Two-sided bounds on the three lowest Pᵉ levels of charges −3, −1, +6 with masses 1, 1, ∞

Particles 1, 2 and 3 have charges −3, −1, +6 and masses 1, 1, ∞, and move in continuous space. With ħ = 1,
H = p₁²/2 + p₂²/2 − 18/r₁ − 6/r₂ + 3/r₁₂,
where r₁ and r₂ are measured from particle 3.
The Pᵉ sector has L = 1 and even parity. It has no s orbitals, so its continuum starts at E∞ = −40.5, the 2p energy of the pair (1, 3). Enclose its lowest levels E₁ ≤ E₂ ≤ E₃, relative to the binding energies Bₖ = E∞ − Eₖ.

Bounds and the final ranges are rounded outwards (lower ends down, upper ends up). Gaps, shortfalls and percentages in the text come from the printed numbers, unless stated otherwise.

Dropping the repulsion. Removing the positive term 3/r₁₂ lowers every level and leaves the hydrogenic energies −162/n₁² − 18/n₂², of which those with both particles above 2p lie in the continuum. So E₁ ≥ −45.0000 (2p2p), E₂ ≥ −42.5000 (2p3p), E₃ ≥ −41.6250 (2p4p) and E₄ ≥ −41.2200 (2p5p). Particle 1's orbital is named first, and the two are coupled to L = 1. The radial functions begin 2p ∝ r₁ exp(−9r₁), 2p ∝ r₂ exp(−3r₂), 3p ∝ r₂(1 − r₂) exp(−2r₂), 4p ∝ r₂(1 − 1.5r₂ + 0.45r₂²) exp(−1.5r₂) and 5p ∝ r₂(1 − 1.8r₂ + 0.864r₂² − 0.1152r₂³) exp(−1.2r₂).

Bazley's projection. Part of the repulsion can be put back: summed over the lowest j of these states, Cauchy–Schwarz gives 1/r₁₂ ≥ Σ |m⟩(D⁻¹)ₘₙ⟨n| with Dₘₙ = ⟨m|r₁₂|n⟩. For 2p2p, 2p3p, 2p4p and 2p5p,
D ≈ [0.886, −0.283, −0.117, −0.0700; −0.283, 2.11, −0.620, −0.252; −0.117, −0.620, 3.85, −1.06; −0.0700, −0.252, −1.06, 6.09],
3D⁻¹ ≈ [3.60, 0.563, 0.229, 0.105; 0.563, 1.60, 0.310, 0.127; 0.229, 0.310, 0.883, 0.169; 0.105, 0.127, 0.169, 0.528],
whose diagonal keeps 87%, 85%, 82% and 76% of their mean repulsions 4.13, 1.89, 1.08 and 0.698. Adding such a matrix, unrounded, to the j energies and diagonalizing gives the bounds below, for some of the j tried. States left out keep their energies, and are named in brackets where they set a bound.
j | up to | E₁ ≥ | E₂ ≥ | E₃ ≥ | E₄ ≥
1 | 2p2p | −42.5000 (2p3p) | −41.6250 (2p4p) | −41.6129 | −41.2200 (2p5p)
2 | 2p3p | −41.7622 | −41.6250 (2p4p) | −41.2200 (2p5p) | −41.0000 (2p6p)
3 | 2p4p | −41.7621 | −41.2200 (2p5p) | −41.0369 | −41.0000 (2p6p)
4 | 2p5p | −41.7618 | −41.0387 | −41.0000 (2p6p) | −40.8674 (2p7p)
5 | 2p6p | −41.7616 | −41.0387 | −40.8674 (2p7p) | −40.7973
6 | 2p7p | −41.7615 | −41.0387 | −40.7973 | −40.7813 (2p8p)
7 | 2p8p | −41.7614 | −41.0387 | −40.7973 | −40.7223 (2p9p)
8 | 2p9p | −41.7613 | −41.0387 | −40.7973 | −40.6882
13 | 2p14p | −41.7611 | −41.0387 | −40.7973 | −40.6882

Temple and Lehmann. Take the bound on E₄, rounded down, as ρ = −40.689. No level lies between E₃ and ρ, so (H − E₃)(H + 40.689) ≥ 0. Any ψ with ⟨H⟩ < −40.689 and variance σ² then gives E₃ ≥ ⟨H⟩ − σ²/(−40.689 − ⟨H⟩). Temple's bound uses the third Rayleigh–Ritz function, and Lehmann's the function that maximizes the right-hand side, among
ψ = AP(Ω) exp(−9r₁ − 0.58r₂) + AP(Ω − 1) exp(−10r₁ − 10r₂),
where wⱼ = xⱼ + iyⱼ, A = w₁z₂ − z₁w₂, and each P(n) is any polynomial of degree n in r₁, r₂, r₁₂ (absent for n < 0). For φ = A exp(−9r₁ − 0.58r₂), with θᵢ the angle at particle i,
Hφ/φ ≈ −40.6682 − 4.84/r₂ + 3/r₁₂,
[H, r₁₂]φ/φ ≈ −4/r₁₂ + 9 cos θ₁ + 0.58 cos θ₂,
so a factor 1 + 0.75r₁₂ cancels φ's pole at r₁₂ = 0. The table gives the Ritz upper bound, that function's variance, the two lower bounds, and the gap from Lehmann to Ritz.
Ω | terms | Ritz | σ² | Temple | Lehmann | gap/B₃ | seconds
1 | 5 | −13.94 | 155 | – | – | – | 0.02
2 | 14 | −40.7581 | 0.0319 | −41.22 | −40.824 | 0.23 | 0.02
3 | 30 | −40.7806 | 0.0505 | −41.34 | −40.801 | 0.070 | 0.04
4 | 55 | −40.7880 | 0.0298 | −41.09 | −40.800 | 0.041 | 0.09
5 | 91 | −40.7895 | 0.00924 | −40.882 | −40.7964 | 0.024 | 0.2
6 | 140 | −40.7897 | 0.00228 | −40.813 | −40.7931 | 0.012 | 0.6
7 | 204 | −40.7897 | 5.28e-4 | −40.7950 | −40.7909 | 0.0041 | 2
8 | 285 | −40.78976 | 1.18e-4 | −40.7910 | −40.79003 | 9.3e-4 | 3
Up to Ω = 1 the Ritz value exceeds −40.689, so no lower bound is given. Interval arithmetic certifies −40.79003 ≤ E₃ ≤ −40.78976, and the upper bound gives the scale B₃ ≈ 0.2898.

A certificate of 10 terms:
ψ = (1 − 2.94r₂ − 0.0402r₁₂ + 1.47r₂² + 0.0205r₂r₁₂ − 0.173r₂³ − 0.00222r₂²r₁₂) A exp(−9r₁ − 0.58r₂) + (−1.41 − 59.6r₂² − 21r₁r₂) A exp(−10r₁ − 10r₂)
has ⟨H⟩ ≈ −40.7304 and σ² ≈ 0.00293. Subtracting 0.00293/0.0414 gives E₃ ≥ −40.802, which is 0.042 B₃ short of the upper bound. Refitting without each term in turn, with unrounded coefficients, multiplies the shortfall by 1.0, 1.2, 1.0, 1.8, 1.0, 3.1, 1.0, 1.0, 1.0, 1.0. With so few terms the bound is still weaker than Bazley's −40.7973.

What mattered for E₃. With the space at Ω = 5 restricted in one way at a time, the unrounded bounds lie this far from the unrounded Ritz value at Ω = 8, in units of B₃:
restriction | terms | Ritz above | Lehmann below
full space | 91 | 8.9e-4 | 0.023
without exp(−10r₁ − 10r₂) | 56 | 0.0051 | 0.033
no r₁₂ in P | 36 | 0.0029 | 0.034
even powers of r₁₂ in P | 56 | 0.0011 | 0.030
P linear in r₁₂ | 61 | 9.1e-4 | 0.024
P quadratic in r₁₂ | 77 | 8.9e-4 | 0.023
exact cusps for each exponential | 59 | 0.25 | 0.040

Level 2. The lower bound on E₃, rounded down, now serves as ρ = −40.791, with
ψ = AP(Ω) exp(−9r₁ − 1.7r₂) + AP(Ω − 1) exp(−10r₁ − 10r₂). Its first term has Hφ/φ ≈ −41.945 − 2.6/r₂ + 3/r₁₂.
Ω | terms | Ritz | σ² | Temple | Lehmann | gap/B₂ | seconds
1 | 5 | −40.61 | 1.87 | – | – | – | 0.01
2 | 14 | −40.949 | 0.605 | −44.8 | −41.59 | 1.2 | 0.02
3 | 30 | −41.008 | 0.152 | −41.71 | −41.056 | 0.092 | 0.05
4 | 55 | −41.0185 | 0.0335 | −41.17 | −41.0240 | 0.011 | 0.1
5 | 91 | −41.02024 | 0.00596 | −41.047 | −41.02079 | 0.0011 | 0.3
6 | 140 | −41.020460 | 7.53e-4 | −41.0238 | −41.020511 | 9.8e-5 | 0.7
7 | 204 | −41.0204835 | 8.85e-5 | −41.02087 | −41.0204884 | 9.4e-6 | 2
8 | 285 | −41.02048571 | 8.23e-6 | −41.020522 | −41.02048626 | 1.1e-6 | 4
Up to Ω = 1 the Ritz value exceeds −40.791, so no lower bound is given. So −41.02048626 ≤ E₂ ≤ −41.02048571, and the upper bound gives the scale B₂ ≈ 0.5205.

A certificate of 9 terms:
ψ = (1 − 0.52r₂ + 0.6r₂² − 0.51r₁r₂ + 0.51r₁r₁₂ − 0.34r₂³ + 0.26r₁r₂² − 0.26r₁r₂r₁₂) A exp(−9r₁ − 1.7r₂) + (8.3r₂r₁₂) A exp(−10r₁ − 10r₂)
has ⟨H⟩ ≈ −41.004 and σ² ≈ 0.0347. Subtracting 0.0347/0.213 gives E₂ ≥ −41.17, which is 0.29 B₂ short of the upper bound. Refitted without each term in turn, the shortfall grows by factors of 2.8, 1.3, 1.6, 1.7, 1.8, 4.3, 1.5, 1.6, 1.3. With so few terms the bound is still weaker than Bazley's −41.0387.

Uncertified moments of three trial functions for E₂, where a cusp is the mean logarithmic slope of ψ/A at contact:
function | Ritz, Ω = 2 | Lehmann, Ω = 2 | Ritz, Ω = 8
⟨r₁⟩ | 0.2783 | 0.2780 | 0.2780
⟨r₂⟩ | 2.966 | 3.083 | 3.992
⟨r₁₂⟩ | 2.985 | 3.098 | 4.006
⟨1/r₁₂⟩ | 0.4693 | 0.3831 | 0.3442
cusp in r₁ (Kato's value: −9) | −8.997 | −8.999 | −9.000
cusp in r₂ (Kato's value: −3) | −5.039 | −2.015 | −2.734
cusp in r₁₂ (Kato's value: 0.75) | 0.723 | 0.478 | 0.749

Level 1. The lower bound on E₂, rounded down, now serves as ρ = −41.021, with
ψ = AP(Ω) exp(−9r₁ − 2.5r₂) + AP(Ω − 1) exp(−15r₁ − 15r₂). Its first term has Hφ/φ ≈ −43.625 − 1/r₂ + 3/r₁₂.
Ω | terms | Ritz | σ² | Temple | Lehmann | gap/B₁ | seconds
0 | 1 | −41.35 | 1.825 | −46.9 | −46.9 | 4.6 | 0.01
1 | 5 | −41.6399 | 0.6126 | −42.63 | −42.14 | 0.42 | 0.01
2 | 14 | −41.6908 | 0.107 | −41.86 | −41.728 | 0.031 | 0.02
3 | 30 | −41.6960 | 0.0327 | −41.745 | −41.7030 | 0.0058 | 0.05
4 | 55 | −41.69683 | 0.002955 | −41.7013 | −41.69754 | 5.9e-4 | 0.1
6 | 140 | −41.6968908 | 3.81e-5 | −41.696948 | −41.696903 | 1.0e-5 | 0.7
8 | 285 | −41.69689120 | 4.89e-7 | −41.69689193 | −41.69689140 | 1.7e-7 | 3
At Ω = 2, by the unrounded values, Lehmann gives up about 0.0030 in ⟨H⟩ to cut σ² from 0.107 to 0.0266. So −41.69689140 ≤ E₁ ≤ −41.69689120, and the upper bound gives the scale B₁ ≈ 1.197.

A certificate of 8 terms:
ψ = (1 + 0.46r₁₂ + 0.78r₂² − 0.39r₁r₂ + 0.4r₁r₁₂ − 0.26r₁₂² − 0.011r₁r₁₂² + 0.05r₁₂³) A exp(−9r₁ − 2.5r₂)
has ⟨H⟩ ≈ −41.6872 and σ² ≈ 0.0217. Subtracting 0.0217/0.6662 gives E₁ ≥ −41.720, which is 0.019 B₁ short of the upper bound. Refitted without each term in turn, the shortfall grows by factors of 39, 5.4, 48, 3.1, 2.7, 2.8, 1.0, 1.8.

Where the slack in E₁ is. By quadrature, each range of the larger distance holds these shares of the Ritz function's probability and variance:
max(r₁, r₂) | probability at Ω = 4 | σ² at Ω = 2 | σ² at Ω = 4
below 0.1 | < 0.1% | 20.2% | 32.4%
0.1 to 0.4 | 1.1% | 57.4% | 46.5%
0.4 to 2 | 75.6% | 17.4% | 16.9%
2 to 4 | 22.9% | 4.6% | 2.5%
above 4 | 0.4% | 0.4% | 1.7%

Bazley's slack. At j = 13, with an eigenvector of about 0.841 2p2p − 0.540 2p3p − 0.026 2p4p − 0.019 2p5p + …, the bound E₁ ≥ −41.7611 falls short of the best upper bound by 0.054 B₁. By the unrounded bounds, adding the single state 3p3p recovers 0.054% of the shortfall, 3d3d 14%, 3p4p 0.014%, 3d4d 0.81%, 4p3p 0.0078% and 4d3d 1.8%. These gains needn't add, and these states together recover 20%.

What follows. Far out, particle 2 feels −3/r, so B = 4.5/ν² defines an effective quantum number ν. The last 3 columns show how far each lower bound falls short of the best upper one, divided by that level's scale.
k | Bₖ | ν | no repulsion | Bazley | Lehmann
1 | 1.19689120 to 1.19689140 | 1.939 to 1.940 | 2.8 | 0.054 | 1.7e-7
2 | 0.52048571 to 0.52048626 | 2.940 to 2.941 | 2.8 | 0.035 | 1.1e-6
3 | 0.28976 to 0.29003 | 3.938 to 3.941 | 2.9 | 0.026 | 9.3e-4